Onsager's bound for 19 ions in an anisotropic harmonic trap

19 classical point ions move in three dimensions, each of charge q = 1. A pair at distance r has the energy qq′/r, and the trap gives each particle (x² + 4y² + 16z²)/2. Enclose the lowest energy E₀.

Bounds are rounded outwards (lower ones down, upper ones up), and the balanced spring constants down. Gaps come from the printed bounds.

Onsager's idea is to smear each charge over a ball of radius a. By Newton's theorem that can only lower the repulsions, and it adds the self-energy 3q²/(5a). The result is a charged fluid, whose energy is convex in its density, so it can't lie below the fluid's equilibrium.

The fluid. A uniform ellipsoid with charge Q = 19 cancels the trap if its semi-axes have the product 3Q/21 = 19/7 and its depolarizing factors are 1/21, 4/21 and 16/21. The semi-axes X, Y, Z = 4.1594, 1.5684, 0.4161 balance spring constants of 0.9999, 3.9999, 15.9986, just below the true ones, which keeps the bound valid. Its energy is 0.9Q² R_F(X², Y², Z²) = 324.9 × 0.524725 ≈ 170.48, with Carlson's elliptic integral.

Smearing also raises a particle's trap energy by (21/10)qa². The two costs are least at a³ = (1/7)q, when the ball has the fluid's density, and then total 0.9q²/a. So a = 0.5228, and with the unrounded a each particle costs 1.72164. Subtracting 32.71 gives E₀ ≥ 137.77.

The best of 300 numerical descents gives 137.77 ≤ E₀ ≤ 139.09. Smearing adds 1.038 to each of its second moments Σqx², which the table compares with the fluid's.
axis | fluid's edge | farthest particle | fluid's moment | crystal's | smeared crystal's
x | 4.16 | 3.30 | 65.74 | 63.03 | 64.07
y | 1.57 | 0.88 | 9.348 | 7.423 | 8.461
z | 0.42 | 0.00 | 0.6579 | 0 | 1.038

Overlapping balls account for 1.1% of the gap (uncertified, from unrounded values): 34 pairs within 1.05, the closest at 0.86. The rest is the smeared crystal's energy above the fluid's. Relative to the correlation energy, 31.39, by which the crystal undercuts the 170.48 of the fluid, the gap is 4.2%. Other shapes, each at its best size, do no better:
smearing | lower bound | gap
hollow spheres | 136.13 | 9.4%
Gaussian clouds | 136.66 | 7.7%

By the virial theorem the trap holds a third of E₀, so in any ground state its energy is between 45.92 and 46.37.